Closed-form bounds for a C₁₉H₁₅ radical with three hexagons in the Hubbard model

The molecule is C₁₉H₁₅, with the SMILES [CH2]c1ccccc1C=Cc1cccc2ccccc12. Its 19 carbons, numbered in that order, have one π orbital each, and the 21 bonds are 1–2–…–19, 2–7, 10–19 and 14–19. The Hamiltonian is H = −t Σ hᵢⱼ + U Σ nᵢ↑nᵢ↓, where hᵢⱼ = Σσ (c†ᵢσ cⱼσ + h.c.) hops along a bond. Here t = 1 and U = 4, so energies are in units of t.

We bracket E₀, the lowest energy of this finite lattice model with 19 π electrons, from the bond graph and its spectrum. Working figures are rounded, while bounds come from interval arithmetic.

Bounds are rounded outwards (lower ones down, upper ones up), and working figures to the nearest. Gaps and percentages come from the printed bounds, and a percentage after “at least” is rounded down.

The graph is bipartite, with the 10 atoms 1, 3, 5, 7, 9, 11, 13, 15, 17 and 19 on one sublattice and nine on the other, so by Lieb's theorem the ground state has spin 1/2. Its adjacency matrix A has one zero eigenvalue, and the others are ±x, where y = x² solves y⁹ − 21y⁸ + 182y⁷ − 851y⁶ + 2359y⁵ − 4004y⁴ + 4131y³ − 2464y² + 750y − 83 = 0. So x = 2.3787, 2.2155, 1.7382, 1.5025, 1.2973, 1.2208, 1, 0.8645 and 0.4834. Dropping the repulsion gives E₀ ≥ −2Σx ≥ −25.402.

At half filling the repulsion equals 2Σ(nᵢ − 1)². Shared equally among each atom's bonds, it leaves 21 dimers, whose lowest states are singlets at w/2 − √(w²/4 + 4), with w the mean of 4/degree over the two ends.

degrees | bonds | w | energy ≥
1 and 3 | 1 | 8/3 | −1.0704
2 and 2 | 9 | 2 | −1.2361
2 and 3 | 8 | 5/3 | −1.3334
3 and 3 | 3 | 4/3 | −1.4416

These add up to −27.1873, worse than dropping the repulsion. Give each atom all of its repulsion and half of each hop. Its d neighbours act as one orbital with hopping √d/2, so that star's lowest energy is 1 − √(1 + d). With one of degree 1, 13 of degree 2 and five of degree 3, E₀ ≥ −0.4143 − 13×0.7321 − 5×1.0000 = −14.9316.

Langer and Mattis's bound splits H − 19 by spin, into two copies of Tσ + Σsᵢ(nᵢσ − ½), where Tσ is one spin's hopping and sᵢ = 2nᵢ,−σ − 1 = ±1 is conserved. With s the diagonal matrix of those signs, each is at least −½tr√(A² + 1 − (As + sA)). Changing sign on one sublattice reverses only the last term, so by concavity it can be dropped:
E₀ ≥ 19 − tr√(A² + 1) ≈ 19 − 2(2.5804 + 2.4307 + 2.0053 + 1.8049 + 1.6380 + 1.5781 + 1.4142 + 1.3219 + 1.1107) − 1 = −13.7684, and the certified bound is E₀ ≥ −13.769.

For upper bounds, let the two spins fill the negative levels of −A with opposite staggered potentials ±Δ. At Δ = 1.5, with ω = √(x² + Δ²), each eigenvalue ±x contributes −x²/ω to the hopping energy and Δ/ω to the total staggered moment.

x | eigenvalues | ω | x²/ω | Δ/ω
2.3787 | 2 | 2.8122 | 2.0120 | 0.5334
2.2155 | 2 | 2.6755 | 1.8346 | 0.5606
1.7382 | 2 | 2.2959 | 1.3160 | 0.6533
1.5025 | 2 | 2.1231 | 1.0633 | 0.7065
1.2973 | 2 | 1.9832 | 0.8486 | 0.7564
1.2208 | 2 | 1.9340 | 0.7706 | 0.7756
1.0000 | 2 | 1.8028 | 0.5547 | 0.8320
0.8645 | 2 | 1.7313 | 0.4317 | 0.8664
0.4834 | 2 | 1.5760 | 0.1483 | 0.9518
0.0000 | 1 | 1.5000 | 0.0000 | 1.0000

The hopping energy is −17.9596, and the moment per atom is m = 0.75116. Each atom's double occupancy is (1 − mᵢ²)/4, and uneven moments only lower the total, so this spin-density wave's repulsion is at most 19(1 − m²) ≈ 8.2794, and E₀ ≤ −9.680. A self-consistent unrestricted determinant reaches −9.721, with |n↑ − n↓| = 0.88 (1), 0.77 (3, 6, 8, 9, 11, 13, 15), 0.76 (4, 5, 12, 16, 17, 18), 0.68 (7, 10, 19) and 0.67 (2, 14) on the atoms in brackets.

A product of singlets puts the six-electron ground state on the hexagons {2, 3, 4, 5, 6, 7} and {10, 11, 12, 13, 14, 19} (at most −3.6687 each) and the two-electron one on 8–9, 15–16 and 17–18 (2 − √8 = −0.8284 each), and leaves one electron on atom 1. The other six bonds average to zero, so E₀ ≤ −9.822.

With the product of singlets, −13.769 ≤ E₀ ≤ −9.822, a gap of 40% of that state's binding energy from separate atoms. A matrix-product state of bond dimension 200 reaches −11.854, so at least 51% of that gap is on the upper side. Redoing the closed-form constructions at other U gives:

U | E₀ ≥ | ≤ spin-density wave | ≤ product of singlets | gap to the best of these
0.5 | −23.276 | −23.033 | −19.847 | 1.1%
1 | −21.386 | −20.674 | −17.886 | 3.4%
2 | −18.232 | −16.038 | −14.527 | 14%
8 | −8.887 | −5.135 | −5.512 | 61%
16 | −4.985 | −2.610 | −2.859 | 74%